Three strictly correlated electrons in a row of three model atoms

On a continuous line, the density ρ is a sum of normalized peaks, with weights 1.25 for exp(−|x|), 0.75 for exp(−3|x − 3|) and 1 for exp(−2|x − 7|). Pairs at distance d repel with w = exp(−d/2). V is the least mean repulsion of any plan, a joint distribution of the three positions with density ρ.

Bounds on the repulsion are rounded outwards (lower ones down, upper ones up), but the terms of a sum to the nearest. Gaps come from the printed numbers.

Let N(x) be the mean number to the left of x. For falling, convex w, Seidl's plan is optimal (Colombo, De Pascale and Di Marino): draw t uniformly from (0, 1), and put the electrons where N(x) = t, t + 1 and t + 2. It keeps the count in every interval as steady as whole numbers allow. Here the electrons' territories meet at x = 0.91 and 4.83.

To bound its energy, cut t into K equal slices. Since w is convex, a pair's mean repulsion in a slice is at least w at its mean distance (Jensen), and at most the chord of w there, drawn across all distances that the positions' ranges allow (w at the least, if they are unbounded). For K = 5, with the chords from unrounded positions:
t | ranges of the positions | mean positions | repulsion ≥ | ≤
0 to 0.2 | −∞ to −1.14, 0.91 to 2.11, 4.83 to 6.54 | −2.14, 1.45, 6.08 | 0.1661 + 0.0164 + 0.0988 ≥ 0.281 | 0.537
0.2 to 0.4 | −1.14 to −0.45, 2.11 to 2.77, 6.54 to 6.89 | −0.75, 2.52, 6.74 | 0.1950 + 0.0236 + 0.1212 ≥ 0.339 | 0.356
0.4 to 0.6 | −0.45 to −0.04, 2.77 to 3.01, 6.89 to 7.11 | −0.23, 2.90, 7.00 | 0.2091 + 0.0269 + 0.1287 ≥ 0.364 | 0.369
0.6 to 0.8 | −0.04 to 0.33, 3.01 to 3.25, 7.11 to 7.46 | 0.13, 3.11, 7.27 | 0.2254 + 0.0282 + 0.1249 ≥ 0.378 | 0.384
0.8 to 1 | 0.33 to 0.91, 3.25 to 4.83, 7.46 to ∞ | 0.59, 3.62, 7.96 | 0.2198 + 0.0251 + 0.1142 ≥ 0.359 | 0.552

Averaging over the slices, with the last upper bound standing for V in gap/V:
K | V ≥ | V ≤ | gap/V | time
1 | 0.342 | 2.142 | 518% | 0.01 s
2 | 0.343 | 0.746 | 116% | 0.01 s
5 | 0.3442 | 0.4396 | 27% | 0.04 s
20 | 0.3464 | 0.3576 | 3.2% | 0.09 s
100 | 0.34701 | 0.34796 | 0.27% | 0.4 s
500 | 0.347090 | 0.347181 | 0.026% | 2 s

The dual certificate is the Kantorovich potential u, whose slope at x is the leftward force from the other electrons when one is at x. With u(−∞) = 0, uncertified and from unrounded positions:
x | ρ | N(x) | the others | u′ | u
−4 | 0.011 | 0.011 | 1.0, 5.3 | 0.047 | 0.096
−3 | 0.031 | 0.031 | 1.0, 5.6 | 0.073 | 0.155
−2 | 0.085 | 0.085 | 1.3, 6.1 | 0.104 | 0.244
−1 | 0.23 | 0.230 | 2.3, 6.6 | 0.108 | 0.354
0 | 0.63 | 0.625 | 3.0, 7.1 | 0.124 | 0.467
1 | 0.23 | 1.021 | −3.4, 5.5 | −0.002 | 0.582
2 | 0.14 | 1.184 | −1.2, 6.5 | −0.047 | 0.535
3 | 1.2 | 1.594 | −0.1, 7.1 | −0.045 | 0.496
4 | 0.070 | 1.971 | 0.8, 8.4 | −0.047 | 0.443
5 | 0.025 | 2.004 | −5.0, 0.9 | −0.069 | 0.401
6 | 0.14 | 2.066 | −2.2, 1.2 | −0.054 | 0.341
7 | 1.0 | 2.499 | −0.2, 2.9 | −0.078 | 0.277
8 | 0.14 | 2.932 | 0.7, 3.7 | −0.070 | 0.202

Moving the peaks, with their shapes fixed (K = 200):
centres | V ≥ | V ≤
0, 1.5, 3.5 | 0.87319 | 0.87378
0, 2.25, 5.25 | 0.54422 | 0.54464
0, 4.5, 10.5 | 0.16065 | 0.16097
0, 6, 14 | 0.09038 | 0.09067